Effective mass along ∇x from the ground state's density, in a hexagonal lattice with plane group p6mm

In the infinite continuum, H = −∇² + (∇²√ρ)/√ρ has ground state √ρ, where

ρ = 1 − 0.15 C₁ + 0.08 C₂ − 0.06 C₃
C₁ = cos x + cos y + cos(x − y)
C₂ = cos(2x − y) + cos(x − 2y) + cos(x + y)
C₃ = cos(3x − 2y) + cos(3x − y) + cos(2x − 3y) + cos(2x + y) + cos(x − 3y) + cos(x + 2y)

The coordinates are the phases of the reciprocal basis vectors, in which ∇² = ∂x² + ∂x∂y + ∂y². For small k along ∇x the lowest band is φ|k|². Bound φ = m/m*, which is also a mean-field condensate's superfluid fraction at this density.

Bounds are rounded outwards (lower ones down, upper ones up). Percentages come from the printed numbers.

For periodic u, the state √ρ exp(iκ(x + u)) has energy κ²J, where J = ⟨ρ|∇(x + u)|²⟩ is a mean over the cell. The best u is exact to order κ², so φ = min J. Subdividing the cell proves 0.42 ≤ ρ ≤ 1.65, so φ ≥ 0.42. By Cauchy–Schwarz, any conserved current also gives a lower bound. A uniform one gives φ ≥ 1/⟨1/ρ⟩ ≥ 0.94. At fixed x, ρ averages to 1 − 0.15 cos x, so the best u(x) gives the harmonic mean of that, φ ≤ 0.989.

Any u has a residual r = ∇·ρ∇(x + u), and correcting it would lower J by exactly ⟨r (−∇·ρ∇)⁻¹ r⟩. Replacing ρ there by its extremes puts the minimum between J − R/0.42 and J − R/1.65, where R = ⟨r (−∇²)⁻¹ r⟩. These 23 waves are needed, with −∇²f = tf:

wave | t | mean square
f₁ = sin x | 1 | 1/2
f₂ = sin y + sin(x − y) | 1 | 1
f₃ = sin(2x − y) + sin(x + y) | 3 | 1
f₄ = sin(3x − y) + sin(2x + y) | 7 | 1
f₅ = sin(3x − 2y) + sin(x + 2y) | 7 | 1
f₆ = sin(2x − 3y) − sin(x − 3y) | 7 | 1
f₇ = sin 2x | 4 | 1/2
f₈ = sin 2y + sin(2x − 2y) | 4 | 1
f₉ = sin 3x | 9 | 1/2
f₁₀ = sin 3y + sin(3x − 3y) | 9 | 1
f₁₁ = sin(4x − 2y) + sin(2x + 2y) | 12 | 1
f₁₂ = sin(4x − y) + sin(3x + y) | 13 | 1
f₁₃ = sin(4x − 3y) + sin(x + 3y) | 13 | 1
f₁₄ = sin(3x − 4y) − sin(x − 4y) | 13 | 1
f₁₅ = sin 4x | 16 | 1/2
f₁₆ = sin 4y + sin(4x − 4y) | 16 | 1
f₁₇ = sin(5x − 2y) + sin(3x + 2y) | 19 | 1
f₁₈ = sin(5x − 3y) + sin(2x + 3y) | 19 | 1
f₁₉ = sin(5x − y) + sin(4x + y) | 21 | 1
f₂₀ = sin(5x − 4y) + sin(x + 4y) | 21 | 1
f₂₁ = sin 5x | 25 | 1/2
f₂₂ = sin(6x − 3y) + sin(3x + 3y) | 27 | 1
f₂₃ = sin(6x − 2y) + sin(4x + 2y) | 28 | 1

∇x·∇C₁ = −f₁ − 0.5 f₂, ∇x·∇C₂ = −1.5 f₃ and ∇x·∇C₃ = −2.5 f₄ − 2 f₅ − 0.5 f₆. So u = 0 has r = 0.15 f₁ + 0.075 f₂ − 0.12 f₃ + 0.15 f₄ + 0.12 f₅ + 0.03 f₆ and R = 0.15²×(1/2)/1 + 0.075²×1/1 + 0.12²×1/3 + 0.15²×1/7 + 0.12²×1/7 + 0.03²×1/7 ≈ 0.02708, giving 0.935 ≤ φ ≤ 0.984, which gains nothing from below. Next vary u in f₁, f₂, f₃ and f₄.

−∇·(C₁∇f₁) = (1/4) f₂ + (3/4) f₃ + f₇
−∇·(C₂∇f₁) = (1/4) f₂ + (5/4) f₄ + (1/2) f₈
−∇·(C₃∇f₁) = (3/4) f₃ + (1/4) f₆ + (1/2) f₈ + (3/4) f₁₀ + (3/2) f₁₁ + (7/4) f₁₂
−∇·(C₁∇f₂) = (1/2) f₁ − (1/4) f₂ + (3/4) f₃ + f₈
−∇·(C₂∇f₂) = (1/2) f₁ − (1/4) f₂ + (5/4) f₅ + (5/4) f₆ + f₇ − (1/2) f₈
−∇·(C₃∇f₂) = (3/4) f₃ + (1/4) f₄ − (1/4) f₅ + f₇ − (1/2) f₈ + (3/2) f₉ − (3/4) f₁₀ + (3/2) f₁₁ + (7/4) f₁₃ + (7/4) f₁₄
−∇·(C₁∇f₃) = (3/2) f₁ + (3/4) f₂ + (9/4) f₄ + (9/4) f₅ + 3 f₇ + (3/2) f₈
−∇·(C₂∇f₃) = (3/4) f₃ + (9/2) f₉ + (9/4) f₁₀ + 3 f₁₁
−∇·(C₃∇f₃) = (3/2) f₁ + (3/4) f₂ + (3/4) f₅ − (3/4) f₆ + (9/4) f₁₂ + (9/4) f₁₄ + 6 f₁₅ + 3 f₁₆ + (15/4) f₁₇ + (15/4) f₁₈
−∇·(C₁∇f₄) = (9/4) f₃ + (13/4) f₅ + 5 f₇ + (15/2) f₉ + (9/2) f₁₁ + (19/4) f₁₂
−∇·(C₂∇f₄) = (5/2) f₁ + (11/4) f₄ + 2 f₈ + (17/4) f₁₃ + 10 f₁₅ + (23/4) f₁₇
−∇·(C₃∇f₄) = (1/4) f₂ + (7/4) f₅ + (7/4) f₆ + 3 f₁₁ + 4 f₁₆ + (21/4) f₁₉ + (21/4) f₂₀ + (25/2) f₂₁ + (27/4) f₂₂ + 7 f₂₃

With coefficients c₁, c₂, c₃ and c₄, J = 1 − 0.15 c₁ − 0.15 c₂ + 0.24 c₃ − 0.3 c₄ + 0.5 c₁² − 0.035 c₁c₂ − 0.315 c₁c₃ + 0.2 c₁c₄ + 1.0175 c₂² − 0.315 c₂c₃ − 0.03 c₂c₄ + 3.06 c₃² − 0.675 c₃c₄ + 7.22 c₄². Near its minimum, u = 0.14 f₁ + 0.07 f₂ − 0.03 f₃ + 0.02 f₄ has J ≈ 0.97829 and
r = −0.001 f₁ + 0.0018 f₂ + 0.011625 f₃ − 0.017475 f₄ + 0.112325 f₅ + 0.02855 f₆ + 0.0211 f₇ − 0.00015 f₈ + 0.0396 f₉ + 0.00855 f₁₀ + 0.0432 f₁₁ + 0.0249 f₁₂ + 0.00055 f₁₃ + 0.0033 f₁₄ − 0.0268 f₁₅ − 0.0006 f₁₆ − 0.01595 f₁₇ − 0.00675 f₁₈ + 0.0063 f₁₉ + 0.0063 f₂₀ + 0.015 f₂₁ + 0.0081 f₂₂ + 0.0084 f₂₃.
Then R ≈ 0.002418 (its largest parts being 75% from f₅, 6.4% from f₁₁ and 4.8% from f₆), so 0.9725 ≤ φ ≤ 0.9769. The best u has the symmetry of ∇x·∇ρ, and all such waves up to a cutoff give:

symmetrized waves in u | J ≤ | φ ≥ | φ ≤ | width/(1 − φ) | time
8 with t ≤ 7 | 0.97625 | 0.97514 | 0.97597 | 3.4% | 5 ms
19 with t ≤ 19 | 0.975792 | 0.975725 | 0.975775 | 0.21% | 1 ms
42 with t ≤ 43 | 0.97575394 | 0.97575306 | 0.97575372 | 0.0027% | 1 ms

So 1.02484877 ≤ m*/m ≤ 1.02484947. Second order in ρ − 1 gives 1 − 0.02708, which is provably too low, by about 12% of 1 − φ.

Changing the modulation gives:

ρ | second order | certified φ
1 − 0.075 C₁ + 0.04 C₂ − 0.03 C₃ | 0.9932 | [0.9936, 0.9937]
1 + 0.075 C₁ − 0.04 C₂ + 0.03 C₃ | 0.9932 | [0.9925, 0.9926]
1 + 0.08 C₂ − 0.06 C₃ | 0.9898 | [0.9898, 0.9899]
1 − 0.15 C₁ − 0.06 C₃ | 0.9777 | [0.9738, 0.9739]
1 − 0.15 C₁ + 0.08 C₂ | 0.9783 | [0.9797, 0.9798]